Free energy of the ternary alloy on the medial bow-tie lattice

The infinite medial bow-tie lattice has sites A to E in each cell (x,y). The bonds are A–B, A–C, A–D(0,−1), A–E(0,−1), B–C, B–C(−1,0), B–D, C–E, D–E, D–E(−1,0) and their translates, where a bare letter means cell 0. Each site holds an atom a, b or c, at equal chemical potentials. aᵢ is 1 if site i holds a, [ab]ᵢⱼ is 1 if the two sites hold one a and one b, both are otherwise 0, and so on. The Boltzmann weight has a factor 2^([ab]ᵢⱼ) · (2/3)^([ac]ᵢⱼ) · (4/3)^([bc]ᵢⱼ) for each bond. Z sums these weights on a box of N sites with free boundaries. Bound p = lim (ln Z)/N, which is −βf per site.

Bounds are rounded outwards (lower ones down, upper ones up). Gaps and percentages come from the printed numbers.

Give the states a, b, c independent probabilities (7/17, 8/17, 2/17) on A; (1/3, 4/7, 2/21) on B and E; (10/21, 8/21, 1/7) on C and D. By Gibbs–Bogoliubov, p is at least any state's entropy plus its mean log weight, here 0.9579 + 0.7882 ln 2 + 0.1889 ln(2/3) + 0.2311 ln(4/3), so p ≥ 1.4941.

Order the sites by y, then x, then letter, and write the weight as a product of one factor W per site, which depends on that site and on a few earlier ones, its shield. Summing over the last site turns its W into a number R(shield), and so on backwards, so each site multiplies Z by between min R and max R. Moving a positive factor from some sites in one W to their translates in another leaves p unchanged, and can make R more even. Each site is numbered 0, and its shield 1, 2, … is the first k of its list.
A: E(0,−1), D(0,−1), C(−1,0), E(−1,0), D(1,−1), E(1,−1)
B: A, C(−1,0), E(−1,0), D(1,−1), E(1,−1), D(−1,0)
C: B, A, D(1,−1), E(1,−1), E(−1,0), D(2,−1)
D: B, E(−1,0), C, D(−1,0), D(1,−1), E(1,−1)
E: D, C, D(1,−1), E(1,−1), D(−1,0), E(−1,0)

With nothing moved, only the sites that interact with site 0 matter.
A: W = 2^([ab]₀₁ + [ab]₀₂) · (2/3)^([ac]₀₁ + [ac]₀₂) · (4/3)^([bc]₀₁ + [bc]₀₂), so R(aa) = 1 + 4 + 4/9 = 49/9, R(ab) = R(ba) = 2×2 + 8/9 = 44/9, R(bb) = 4 + 1 + 16/9 = 61/9, R(cc) = 4/9 + 16/9 + 1 = 29/9, and otherwise R = 4.
B: W = 2^([ab]₀₁ + [ab]₀₂) · (2/3)^([ac]₀₁ + [ac]₀₂) · (4/3)^([bc]₀₁ + [bc]₀₂), so R(aa) = 1 + 4 + 4/9 = 49/9, R(ab) = R(ba) = 2×2 + 8/9 = 44/9, R(bb) = 4 + 1 + 16/9 = 61/9, R(cc) = 4/9 + 16/9 + 1 = 29/9, and otherwise R = 4.
C: W = 2^([ab]₀₁ + [ab]₀₂) · (2/3)^([ac]₀₁ + [ac]₀₂) · (4/3)^([bc]₀₁ + [bc]₀₂), so R(aa) = 1 + 4 + 4/9 = 49/9, R(ab) = R(ba) = 2×2 + 8/9 = 44/9, R(bb) = 4 + 1 + 16/9 = 61/9, R(cc) = 4/9 + 16/9 + 1 = 29/9, and otherwise R = 4.
D: W = 2^([ab]₀₁ + [ab]₀₂) · (2/3)^([ac]₀₁ + [ac]₀₂) · (4/3)^([bc]₀₁ + [bc]₀₂), so R(aa) = 1 + 4 + 4/9 = 49/9, R(ab) = R(ba) = 2×2 + 8/9 = 44/9, R(bb) = 4 + 1 + 16/9 = 61/9, R(cc) = 4/9 + 16/9 + 1 = 29/9, and otherwise R = 4.
E: W = 2^([ab]₀₁ + [ab]₀₂) · (2/3)^([ac]₀₁ + [ac]₀₂) · (4/3)^([bc]₀₁ + [bc]₀₂), so R(aa) = 1 + 4 + 4/9 = 49/9, R(ab) = R(ba) = 2×2 + 8/9 = 44/9, R(bb) = 4 + 1 + 16/9 = 61/9, R(cc) = 4/9 + 16/9 + 1 = 29/9, and otherwise R = 4.
Hence 29/9 × 29/9 × 29/9 × 29/9 × 29/9 ≤ e^(5p) ≤ 61/9 × 61/9 × 61/9 × 61/9 × 61/9, and 1.170 ≤ p ≤ 1.914.

At k = 2, move factors from 1,2 of A to 0,1 of E; 2 of A to 0 of D; 1 of A to 0 of E; 2 of C to 0 of A and 1 of C to 0 of B.
A: W = 2^([ab]₀₁ + [ab]₀₂) · (2/3)^(−[ab]₁₂ + [ac]₀₁ + [ac]₀₂) · (4/3)^([bc]₀₁ + [bc]₀₂ − a₁ − a₂ + b₀) · (5/4)^a₀ · (3/5)^(b₁ + b₂), so R(aa) = 45/64 + 3 + 1/4 = 253/64, R(ab) = R(ba) = 27/16 + 9/5 + 3/5 = 327/80, R(ac) = R(ca) = 5/8 + 8/3 + 1/2 = 91/24, R(bb) = 9/5 + 12/25 + 16/25 = 73/25, R(bc) = R(cb) = 1 + 16/15 + 4/5 = 43/15, R(cc) = 5/9 + 64/27 + 1 = 106/27.
B: W = 2^([ab]₀₁ + [ab]₀₂) · (2/3)^([ac]₀₁ + [ac]₀₂) · (4/3)^([bc]₀₁ + [bc]₀₂) · (5/4)^b₀, so R(aa) = 1 + 5 + 4/9 = 58/9, R(ab) = R(ba) = 2 + 5/2 + 8/9 = 97/18, R(ac) = R(ca) = 2×2/3 + 10/3 = 14/3, R(bb) = 4 + 5/4 + 16/9 = 253/36, R(bc) = R(cb) = 2×4/3 + 5/3 = 13/3, R(cc) = 4/9 + 20/9 + 1 = 11/3.
C: W = 2^([ab]₀₁ + [ab]₀₂) · (2/3)^([ac]₀₁ + [ac]₀₂) · (4/3)^([bc]₀₁ + [bc]₀₂ − b₂) · (4/5)^(a₂ + b₁), so R(aa) = 4/5 + 16/5 + 16/45 = 196/45, R(ab) = 11/3, R(ac) = 4, R(ba) = 704/225, R(bb) = 61/15, R(bc) = R(ca) = 16/5, R(cb) = 3, R(cc) = 29/9.
D: W = 2^([ab]₀₁ + [ab]₀₂) · (2/3)^([ac]₀₁ + [ac]₀₂) · (4/3)^([bc]₀₁ + [bc]₀₂ + a₀) · (5/3)^b₀, so R(aa) = 4/3 + 20/3 + 4/9 = 76/9, R(ab) = R(ba) = 8/3 + 10/3 + 8/9 = 62/9, R(ac) = R(ca) = 8/9 + 40/9 + 2/3 = 6, R(bb) = 16/3 + 5/3 + 16/9 = 79/9, R(bc) = R(cb) = 16/9 + 20/9 + 4/3 = 16/3, R(cc) = 16/27 + 80/27 + 1 = 41/9.
E: W = 2^([ab]₀₁ + [ab]₀₂) · (2/3)^([ab]₀₁ + [ac]₀₁ + [ac]₀₂) · (4/3)^([bc]₀₁ + [bc]₀₂ + a₀) · (5/3)^b₀, so R(aa) = 56/9, R(ab) = 52/9, R(ac) = 8/9 + 80/27 + 2/3 = 122/27, R(ba) = R(ca) = 6, R(bb) = 32/9 + 5/3 + 16/9 = 7, R(bc) = 128/27, R(cb) = 16/3, R(cc) = 41/9.
Hence 43/15 × 11/3 × 3 × 41/9 × 122/27 ≤ e^(5p) ≤ 327/80 × 253/36 × 196/45 × 79/9 × 7, and 1.295 ≤ p ≤ 1.790.

Next, arbitrary moved factors are optimized for each side separately, the lower one by a local search. The upper bound is then the Markov entropy decomposition, which replaces the entropy per site by that of a site given its shield. Gaps are relative to Δ = p − 1.3543, the gain over uniformly random states, which is 0.247 at the midpoint of the best bounds.
k | shield states | p ≥ | p ≤ | gap/Δ | time
2 | 45 | 1.554 | 1.649 | 38% | 0.3 s
3 | 135 | 1.589 | 1.612 | 9.3% | 0.3 s
4 | 405 | 1.595 | 1.607 | 4.9% | 0.6 s
5 | 1,215 | 1.5994 | 1.6021 | 1.1% | 4 s
6 | 3,645 | 1.6003 | 1.6015 | 0.49% | 35 s

The Bethe approximation, 1.6110, lies 3.8% of Δ above the best upper bound. At k = 4, the upper bound is 1.914 with nothing moved, 1.715 with one-site factors, 1.608 with pairs and 1.607 with triples, as with all factors.

The local distribution that attains the k = 6 upper bound has, uncertified, ⟨[ab]ᵢⱼ⟩ = 0.507, ⟨[ac]ᵢⱼ⟩ = 0.063 and ⟨[bc]ᵢⱼ⟩ = 0.133, against 0.394, 0.094 and 0.116 in the product state. With the weight (4/3)^([bc]ᵢⱼ) changed to w^([bc]ᵢⱼ), w = 40/33 gives p ≤ 1.5789 and w = 22/15 gives p ≤ 1.6301. As p is convex in ln w, with slope 2⟨[bc]ᵢⱼ⟩, chords to p ≥ 1.6003 prove 0.112 ≤ ⟨[bc]ᵢⱼ⟩ ≤ 0.157, averaged over bonds.